Weighted clusters for a Kitaev-type model in a field on a 1/4-depleted square lattice, K = (−1, −1, −1, −1), h = 0.1

Spins 1/2 with Pauli matrices σ = (X, Y, Z) sit on an infinite square lattice with 1/4 of its sites removed. Its 2D cell has twelve sites (A1 to A8, B1 to B4), and A5(0,1) is A5 shifted by (0,1) cells. Each cell's 18 bonds form four symmetry classes:
class 1, K₁ = −1: x-bonds A1–A3, A2–A5(0,1), A4–A6(1,0), A7–A8(−1,−1) (making dimers)
class 2, K₂ = −1: y-bonds A1–A2, A3–A5; z-bonds A4–A8, A6–A7 (making dimers)
class 3, K₃ = −1: x-bonds B1–B2, B3–B4 (making dimers)
class 4, K₄ = −1: y-bonds A4–B2, A6–B3, A7–B4, A8–B1; z-bonds A1–B2, A2–B1, A3–B3, A5–B4 (making three-site paths)
H = Σ K σᵞᵢσᵞⱼ − h Σ (Xᵢ + Yᵢ + Zᵢ) counts each bond once, with h = 0.1. Here γ is the bond's own axis. Bound the ground-state energy per site, e.

Bounds are rounded outwards (lower ones down, upper ones up), and the levels in the term-by-term sum down. Unless stated otherwise, gaps and percentages come from the printed numbers.

Let k₁, k₂, k₃, k₄ be the means of ⟨σᵞσᵞ⟩ over each class and m(A), m(B) those of ⟨X + Y + Z⟩ over each letter's sites. Then e = −(1/3)k₁ − (1/3)k₂ − (1/6)k₃ − (2/3)k₄ − (1/15)m(A) − (1/30)m(B). A symmetry that permutes the bonds' axes permutes X, Y and Z with them, by a rotation that includes time reversal if the permutation is odd. One bond is diagonal in Bell states, with levels 1, 1, −1, −1. X + Y + Z is ±√3. Term by term, e ≥ −(3/2) × 1 − 0.1733 = −1.6733.

Any state bounds e from above. These repeat a unit along the given cell vectors, perhaps with commuting or disjoint gates on top, so that interval arithmetic can evaluate them on the infinite lattice.
optimized unit | repeated by | e ≤
twelve unentangled spins | (1,0) (0,1) | −0.6732
twelve spins with 18 commuting gates exp(−iθSᶻSᶻ), one a bond, in local axes | (1,0) (0,1) | −0.8283
two 12-site clusters | (1,1) (1,−1) | −0.8571
two 12-site clusters joined by five 4-site gates | (1,1) (1,−1) | −0.8748

For Anderson's cluster bound, spread one cell's total couplings, −4 for k₁, −4 for k₂, −2 for k₃, −8 for k₄, −0.8 for m(A) and −0.4 for m(B), over the matching terms in a cluster, to make an operator W. Averaged over its symmetry copies, ⟨W⟩ = 12e in the ground state, so e ≥ λ/12 for its lowest eigenvalue λ. The weights can be tuned, and other terms added with weights that cancel over equivalent places, since neither changes that average. These are four of 20 clusters tried with tuned weights, each the best trade-off of bound and simplicity in its size range, except II, picked as a weaker contrast:
I, A1 with its three neighbours and three further sites: A1, A2, A3, B2, B1, A4, A5(0,1)
II, a class-4 bond with three of its four neighbours and two further sites: A4, B2, A8, B1, A6(1,0), A2, A7(1,0)
III, A1 with its three neighbours and five further sites: A1, A2, A3, B2, B1, B3, A4, A5, A8
IV, a class-3 bond with its four neighbours and four further sites: B1, B2, A1, A2, A4, A8, A3, A5(0,1), A6(1,0), A7(1,1)

The table has certified lower bounds on e, with the number of free weights in brackets. The gap is from a row's best bound to the best trial state's energy, relative to that energy's magnitude, 0.8748.
cluster | sites | bonds by class | equal weights | tuned weights | added one- and two-site terms | gap | seconds
I | 7 | 2+1+1+3 | −0.9859 | −0.9607 (8) | −0.9124 (113) | 4.3% | 5
II | 7 | 1+2+1+3 | −1.0113 | −0.9736 (8) | −0.9176 (95) | 4.9% | 3
III | 9 | 1+3+1+5 | −0.9745 | −0.9381 (13) | not run | 7.2% | 2
IV | 10 | 4+2+1+4 | −0.9294 | −0.9252 (1) | −0.8989 (7) | 2.8% | 2
On IV, tuned weights close 7.7% of the gap from −0.9294 and added one- and two-site terms 48%.

Number the sites of IV from 1 to 10. Each row's terms share its weight evenly.
for | terms | equal weight | mean in a ground state of that W | tuned weight
k₁ | 3–7, 4–8, 5–9, 6–10 | −4 | 0.551 | −4
k₂ | 3–4, 5–6 | −4 | 0.559 | −4
k₃ | 1–2 | −2 | 0.531 | −2
k₄ | 1–4, 1–6, 2–3, 2–5 | −8 | 0.524 | −8
m(A) | 3, 4, 5, 6 | −0.4 | 1.119 | −0.7
m(A) | 7, 8, 9, 10 | −0.4 | 1.454 | −0.1
m(B) | 1, 2 | −0.4 | 1.078 | −0.4
Equal weights let m(A) be 1.119 on site 3 but 1.454 on the equivalent site 7. Tuning gives these two terms the weights −0.18 and −0.025, and both means become 1.264 in a mixture of the tuned W's lowest states. With these rounded weights, interval Cholesky factorization proves W ≥ −11.1027, so e ≥ −0.9253. The table's −0.9252 comes from a separate certificate, with the weights tuned to seven decimals.

That optimum still tells apart operators that the lattice makes equivalent. Added terms equalize the sets (a), (b) and (c) in turn, each the best of up to four tried, using three of the six further free weights.
set | added terms | mean just before its turn | weight
(a) | X₃, X₄, X₅, X₆ | 0.567 | −1.3
(a) | X₇, X₈, X₉, X₁₀ | 0.963 | 1.3
(b) | X₃Z₇, X₄Z₈, X₅Y₉, X₆Y₁₀ | 0.081 | 0.2
(b) | Z₃X₇, Z₄X₈, Y₅X₉, Y₆X₁₀ | −0.003 | −0.2
(c) | X₃Y₇, X₄Y₈, X₅Z₉, X₆Z₁₀ | 0.119 | 0.2
(c) | Y₃X₇, Y₄X₈, Z₅X₉, Z₆X₁₀ | 0.042 | −0.2
The seven earlier weights are now −4, −4, −2, −8, −0.7, −0.1, −0.4. With this rounding, W ≥ −10.7890, so e ≥ −0.8991, a gain of 0.0262. With unrounded weights, the three steps bring 96%, 2% and 2% of the gain. The table's −0.8989 comes from a separate certificate, with all seven free weights tuned to seven decimals.

The best lower bound is the table's entry for IV with added one- and two-site terms, whose certificate isn't printed. So −0.8989 ≤ e ≤ −0.8748, which is 0.2016 to 0.2257 below the unentangled state's −0.6732. Diagonalizing 12 sites with periods (1,0) (0,1) gives an uncertified −0.8864.
uncertified mean | optimum of cluster IV | best trial state | difference × coefficient in e
k₁ | 0.5417 | 0.4512 | 0.0302
k₂ | 0.5425 | 0.5277 | 0.0049
k₃ | 0.5398 | 0.5272 | 0.0021
k₄ | 0.5137 | 0.5020 | 0.0078
m(A) | 1.0198 | 1.2914 | −0.0181
m(B) | 1.1104 | 1.1977 | −0.0029
The last column adds up to 0.0240, which differs from cluster IV's gap of 0.0241 owing to rounding.

Retuning cluster I, without added terms, at other values of h gives these bounds, beside some of its uncertified means:
h | e ≥ | m(A) | m(B)
0.3 | −1.2380 | 1.48 | 1.51
0.5 | −1.5462 | 1.57 | 1.59
0.9 | −2.1940 | 1.65 | 1.65
Used as a trial state at another h, the original ground state has energy e + (−(2/3)m(A) − (1/3)m(B))(h − 0.1), which can't be below that row's bound. Since e ≤ −0.8748, h = 0.9 gives (2/3)m(A) + (1/3)m(B) ≤ (−2.1940 + 0.8748)/(−0.8) ≤ 1.649.